Casimir inequalities for a spin-(1, 3/2, ½, ½) Heisenberg branched chain with four sites and two pendant spins per cell

Each cell n ∈ ℤ has spins aₙ, bₙ, cₙ and dₙ of lengths 1, 3/2, ½ and ½ (ħ = 1), and

H = Σₙ [aₙ·bₙ + aₙ·aₙ₊₁ + 2 (bₙ·cₙ + bₙ·dₙ)].

Bound the ground-state energy per cell, e, in exact rationals by adding angular momenta.

Bounds and percentage ranges are rounded outwards (lower ends down, upper ends up). The gap and percentages come from the printed bounds.

Averaged over n, let x = ⟨aₙ·bₙ⟩, y = ⟨aₙ·aₙ₊₁⟩ and z = ⟨bₙ·cₙ + bₙ·dₙ⟩/2, so that e = x + y + 4z. A block here is two groups of spins, with one coupling inside each and one between them. The pairs in a group of total length A add up to [A(A + 1) − Σs(s + 1)]/2, and groups of lengths A ≥ B have a scalar product in [−B(A + 1), AB]. A block's lowest level, averaged over its images under the lattice's symmetries, is a linear inequality on the means, and a linear program combines these.

Single bonds give x ≥ −5/2, y ≥ −2 and z ≥ −5/4, so e ≥ −5/2 − 2 − 5 = −19/2 = −9.5.

Blocks of three spins:
- a₁·(b₁ + a₂) ≥ −1×(5/2 + 1), so x + y ≥ −7/2 (the last optimum had −9/2).
Then e = (x + y) + 4z ≥ −7/2 − 5 = −17/2 = −8.5. An optimal point is x = −5/2, y = −1, z = −5/4.

Blocks of four spins:
- a₂·(a₁ + b₂ + a₃) ≥ −1×(7/2 + 1), so x + 2y ≥ −9/2.
- b₁·(a₁ + c₁ + d₁) ≥ −3/2×(2 + 1), so x + 2z ≥ −9/2 (was −5).
Then e = (1/2)(x + 2y) + (1/2)(x + 2z) + 3z ≥ −9/4 − 9/4 − 15/4 = −33/4 = −8.25. An optimal point is x = −2, y = −5/4, z = −5/4. Such blocks of five or six gain nothing in x, y and z alone.

All two-group blocks of up to six among nine consecutive spins (ordered a₁, b₁, c₁, d₁, a₂, …), with 18 unknowns, stay at −33/4.

From above, take products of blocks in which two groups at full length are coupled to their least total spin. The projection theorem gives the moments, and a bond between blocks has their product. Periods of 1 and 2 cells were searched.
- Single spins, repeated every two cells: point a₁, c₁, d₁, b₂ up and b₁, a₂, c₂, d₂ down. Then x = −3/2, y = −1 and z = −3/4, so e ≤ −11/2 = −5.5.
- Pairs, repeated every two cells: couple b₁ with c₁ to total spin 1, pointing down, so that ⟨b₁·c₁⟩ = −5/4, ⟨bᶻ₁⟩ = −5/4 and ⟨cᶻ₁⟩ = 1/4; likewise b₂ with c₂, pointing up; point a₁, d₁ up and a₂, d₂ down. Then x = −5/4, y = −1 and z = (−2×5/4 − 2×5/8)/4 = −15/16, so e ≤ −6.
- Up to five spins, repeated every two cells: couple a₁ + c₁ + d₁ (spin 2) with b₁ to total spin ½, pointing up, so that, for example, ⟨a₁·b₁⟩ = −9/4, ⟨b₁·c₁⟩ = −9/8, ⟨aᶻ₁⟩ = 1/2, ⟨cᶻ₁⟩ = 1/4 and ⟨bᶻ₁⟩ = −1/2; likewise a₂ + c₂ + d₂ with b₂, pointing down. Then x = −9/4, y = −1/4 and z = −9/8, so e ≤ −7.

Numerically, locally translation-invariant density matrices on 9 spins certify e ≥ −8.160 (3 s for the best cluster tried), and a matrix-product state of bond dimension 32 certifies e ≤ −7.743 (2 s). The gap between the rational bounds −33/4 and −7 is 1.25, about 16% of |e| ≈ 7.743. By the numerical bounds, the rational lower bound's own error is 7 to 41% of that gap.

The matrix-product state has x = −1.7716, y = −1.0611 and z = −1.2276 (uncertified). Its excess over −33/4, which includes its own error, is the sum of each inequality's slack times its multiplier:

inequality | slack | multiplier | product
x + 2y ≥ −9/2 | 0.6062 | 1/2 | 0.3031
x + 2z ≥ −9/2 | 0.2732 | 1/2 | 0.1366
z ≥ −5/4 | 0.0224 | 3 | 0.0672

These products, from the rounded means, add up to 0.5069.

With coupling J on the z bonds, e = x + y + 2Jz. The inequalities above give:

J | optimal x, y, z | e ≥
0 to 1/2 | −5/2, −1, −1 | −7/2 − 2J
1/2 to 4 | −2, −5/4, −5/4 | −13/4 − (5/2)J